Bosons with three-body repulsion on the maple-leaf lattice at filling 1/2

Each site of the infinite maple-leaf lattice (the 3.3.3.3.6 tiling, whose bonds form disjoint hexagons, disjoint triangles and dimers) holds any number of bosons, n = b†b. A site has 2 hexagon bonds, 2 triangle bonds and 1 dimer bond.
H = −Σ_hexagon K_ij − 3 Σ_triangle K_ij − ½ Σ_dimer K_ij + Σ u_i, with K_ij = b_i†b_j + h.c. and u = ¾n(n − 1) + (8/3)n(n − 1)(n − 2).
Bound e, the lowest energy per site at mean density ⟨n⟩ = 1/2.

Bounds and percentage ranges are rounded outwards (lower ends down, upper ends up), and the tail's coefficients down. Gaps and other percentages come from the printed numbers.

Anderson's bound writes H as a sum of overlapping cluster Hamiltonians h, each at least its lowest level. A chemical potential handles the density: replacing u by v = u + 8n shifts e by 4. Each h conserves N = Σ n, so small N can be diagonalized (levels at or near the minimum are rounded down, to certified floors). For the tail of large N, h is bounded by a sum of one-site floors, since ±K_ij ≤ n_i + n_j.
A hexagon bond has h = −K₁₂ + (2/17)(v₁ + v₂). On |1, 1⟩, |2, 0⟩ (symmetrized) it is [32/17, −2; −2, 35/17]. For N = 0…2 the lowest levels are 0, −0.0589, −0.031. For whole n the floor is (16/51)n³ − (29/34)n² + (49/102)n ≥ 0.1n − 27/170 on each end, so h ≥ 0.1N − 27/85, which is at least −0.0177 from N = 3 on.
A triangle bond has 3 times the h of a hexagon bond.
A dimer bond has 1/2 times the h of a hexagon bond.
So e ≥ −4 − 0.0589 − 0.1767 + 1/2 × (−0.0295) ≥ −4.251.

For the star of bonds around a site, let h be 0.56u + 3.87n at the centre, plus the mean of 0.11u + 0.91n − K over its 2 hexagon neighbours, plus the mean of 0.31u + 2.77n − 3K over its 2 triangle neighbours, plus 0.02u + 0.23n − 0.25K for its dimer neighbour. For N = 0…6 the lowest levels are 0, −0.13, −0.209, −0.2125, −0.149, −0.024, 0.172, and none is below 0.450 from there to N = 11. For whole n the floor is (112/75)n³ − 4.06n² + (164/75)n ≥ 0.3n − 0.68 on the centre, (11/75)n³ − 0.39875n² + 0.20708n ≥ 0.3n − 0.60751 on each of 2 tips, (31/75)n³ − 1.12375n² + 0.59541n ≥ 0.3n − 0.59752 on each of 2 tips and (4/75)n³ − 0.145n² + (43/600)n ≥ 0.3n − 0.61 on one tip, so h ≥ 0.3N − 3.70006, which is at least −0.1001 from N = 12 on. The stars add up to H with u replaced by u + 7.78n, so e ≥ −3.89 − 0.2125 ≥ −4.103.

Trial states bound e from above. The best Gutzwiller product of one-site states that was found has probabilities P(0), P(1), … ≈ 0.582, 0.340, 0.074, 0.004, <0.001, … with |⟨b⟩| = 0.70. From its unrounded amplitudes, on-site energy 0.194 and hopping −4.159 give e ≤ −3.965. Products of clusters of 2 sites, holding 1/6 of the hexagon bonds and 1/3 of the triangle bonds, give −3.971. Those of 3 sites, holding all the triangle bonds, give −3.996.

In the table, a cluster's bonds first have equal weights within a class, each with its share of its ends. Then each u, n and bond gets its own weight. The chemical potential is optimized for every entry. Sectors up to the listed N are certified one by one, on symmetric states, which hold the lowest level by Perron–Frobenius. A star's rim is the bonds among its tips. Reweighting the stars with their rims stalled, so that entry repeats the equal weights' bound. Gaps from the reweighted bounds to −3.996 are relative to T = 4.16, the size of the hopping energy in the cluster product.
clusters | sites | N ≤ | states in the largest sector | e ≥ (equal) | e ≥ (reweighted) | gap | seconds
bonds | 2, 2, 2 | 24 | 13 | −4.251 | −4.251 | 6.1% | 0.2
triangles | 3, 3 | 5 | 21 | −4.171 | −4.170 | 4.2% | 0.08
two triangles on one bond | 4, 4 | 6 | 84 | −4.162 | −4.161 | 4.0% | 0.2
stars | 6 | 11 | 1512 | −4.103 | −4.103 | 2.6% | 0.9
stars with their rims | 6 | 11 | 4368 | −4.105 | −4.105 | 2.6% | 9

For the stars, leaving the weights of n or of u unoptimized gives −4.103 or −4.103. With all weights free, also making equivalent sites agree on every P(n) up to n = 4 adds nothing visible. At the reweighted optimum (−4.103) the 6-site cluster has N = 3, and P(n) ≈ 0.566, 0.370, 0.063, 0.001, <0.001, … on a site of degree 5, against 0.576, 0.350, 0.071, 0.003, <0.001, … in the cluster product. Thus −4.103 ≤ e ≤ −3.996, and the Gutzwiller bound is too high by 0.74% to 3.4% of T.

With the hopping scaled by s, using reweighted stars:
s | e ≥ | Gutzwiller e ≤ | its largest |⟨b⟩|
1/4 | −0.958 | −0.892 | 0.68
1/2 | −1.999 | −1.901 | 0.69
3/4 | −3.049 | −2.928 | 0.70
5/4 | −5.159 | −5.007 | 0.70
3/2 | −6.217 | −6.053 | 0.70
2 | −8.334 | −8.152 | 0.70
As e is concave in s, the true hopping energy at s = 1 is at least (−8.334 + 3.996)/1 = −4.338 and at most (−3.996 + 0.958)/0.75 < −4.050.